Coupled CH₃ and CD₃ tops in 2,5-dimethyloxazole

In 2,5-dimethyloxazole (SMILES Cc1cnc(C)o1), top 1 is a CH₃ on C and top 2 a CD₃ on C, with top 1 nearer to the N atom. Let φᵢ be top i's angle from the potential's minimum, right-handed about the bond that points out to it. With pᵢ = −i∂/∂φᵢ, yᵢ = 1 − cos 3φᵢ and sᵢ = sin 3φᵢ, the model on the torus is, in cm⁻¹,

H = 5.44p₁² + 2.85p₂² − 0.36p₁p₂ + 122y₁ + 233y₂ − 4s₁s₂.

The potential was fitted to MP2/def2-TZVP energies of relaxed structures (rms error 9 cm⁻¹), and the kinetic terms come from the moments of inertia; the rounded numbers define H. Each pᵢ is conserved modulo 3. Let E(σ₁,σ₂) be the lowest level with pᵢ ≡ σᵢ, and bound E(0,0), E(1,0), E(0,1), E(1,1) and E(1,−1) well enough to order them. All claims are about this model, not about experiment.

Bounds, including derived ones and the separated tops' levels, are rounded outwards (lower ones down, upper ones up), unless marked ≈. The percentage comes from the printed numbers.

First separate the tops, using −0.36p₁p₂ ≥ −0.18(p₁² + p₂²) and −4s₁s₂ ≥ −2(s₁² + s₂²). Then H ≥ h₁ + h₂, with h₁ = 5.26p₁² + 122y₁ − 2s₁² and h₂ = 2.67p₂² + 233y₂ − 2s₂². Plane waves with a bounded tail give their two lowest levels from below: h₁ has 49.899 and 144.174 for σ = 0, and 49.979 and 142.187 for σ = ±1; h₂ has 50.979 and 149.767 for σ = 0, and 50.979 and 149.765 for σ = ±1. The sum of the two tops' lowest levels bounds a sector's lowest level. The smaller sum with one top excited, β, bounds its next level.

sector | separable bound | β
(0,0) | 100.878 | 195.153
(1,0) | 100.958 | 193.166
(0,1) | 100.878 | 195.153
(1,1) | 100.958 | 193.166
(1,−1) | 100.958 | 193.166

Against the upper bound E(0,0) ≤ 104.318232 found below, this is 3.44 too low (3.3% of E(0,0), in 400 ms), whereas the product state closest to the last Ritz vector below gives E(0,0) ≤ 104.3265, 0.0083 higher. Switching on one coupling at a time (uncertified), −0.36p₁p₂ moves the level by −0.025 and leaves a slack of 2.4; −4s₁s₂ moves the level by −0.0048 and leaves a slack of 1.0.

In waves with pᵢ = σᵢ + 3kᵢ, the diagonal is the kinetic energy plus 355, and the elements for a step in (p₁, p₂) are −61 for ±(3, 0), −116.5 for ±(0, 3), 1 for ±(3, 3) and −1 for ±(3, −3). Keep |kᵢ| ≤ M. The Ritz vector's mean and variance, evaluated exactly, go into Temple's inequality with β. In the table it first beats the separable bound at M = 3, where it is 104.534 − 116.24/(195.153 − 104.534) ≈ 103.25 for E(0,0). Differences between sectors are taken before the levels' bounds are rounded.

M | E(0,0) | E(1,0) − E(0,0) | E(0,1) − E(0,0) | E(1,1) − E(1,−1) | time
1 | [5, 138] | [−143, 134] | [−136, 134] | [−152, 152] | 8 ms
2 | [93, 108] | [−15, 15] | [−15, 15] | [−17, 17] | 20 ms
3 | [103.2, 104.6] | [−1.3, 1.4] | [−1.7, 1.4] | [−1.9, 1.9] | 30 ms
4 | [104.268, 104.325] | [0.03, 0.15] | [−0.09, 0.07] | [−0.10, 0.10] | 50 ms
5 | [104.3171, 104.3184] | [0.0907, 0.0932] | [−0.0024, 0.0014] | [−0.0026, 0.0026] | 90 ms
6 | [104.318218, 104.318232] | [0.091984, 0.092013] | [0.7×10⁻⁵, 5.6×10⁻⁵] | [−3.5×10⁻⁵, 3.5×10⁻⁵] | 100 ms
7 | [104.318230, 104.318232] | [0.091999, 0.092000] | [3.966×10⁻⁵, 4.003×10⁻⁵] | [−3.4×10⁻⁷, 2.1×10⁻⁷] | 200 ms
8 | [104.318231, 104.318232] | [0.091999, 0.092000] | [3.9917×10⁻⁵, 3.9920×10⁻⁵] | [−6.52×10⁻⁸, −6.25×10⁻⁸] | 300 ms
9 | [104.318231, 104.318232] | [0.091999, 0.092000] | [3.9918×10⁻⁵, 3.9919×10⁻⁵] | [−6.3877×10⁻⁸, −6.3868×10⁻⁸] | 300 ms

The sign of E(1,0) − E(0,0) is fixed at M = 4, the sign of E(0,1) − E(0,0) is fixed at M = 6 and the sign of E(1,1) − E(1,−1) is fixed at M = 8. The last row's bounds also put E(1,0) − E(0,1) in [0.091959, 0.091960] and E(1,1) − E(1,0) in [3.9872×10⁻⁵, 3.9873×10⁻⁵], so the order in 2,5-dimethyloxazole is E(0,0) < E(0,1) < E(1,0) < E(1,1) < E(1,−1). The splitting E(1,0) − E(0,0) is 2.7580 to 2.7581 GHz. For independent tops the splittings would add; here the mean of E(1,±1) departs from that by an amount in [−1.49×10⁻⁸, −1.48×10⁻⁸]. Alone, and uncertified, −0.36p₁p₂ would make E(1,1) − E(1,−1) equal to −6.4×10⁻⁸, and −4s₁s₂ to 8.5×10⁻¹³.

Gaps and ratios use the printed bounds unless stated. Intermediate decimals and uncertified values are each rounded from full precision. The conclusions use the row M = 9.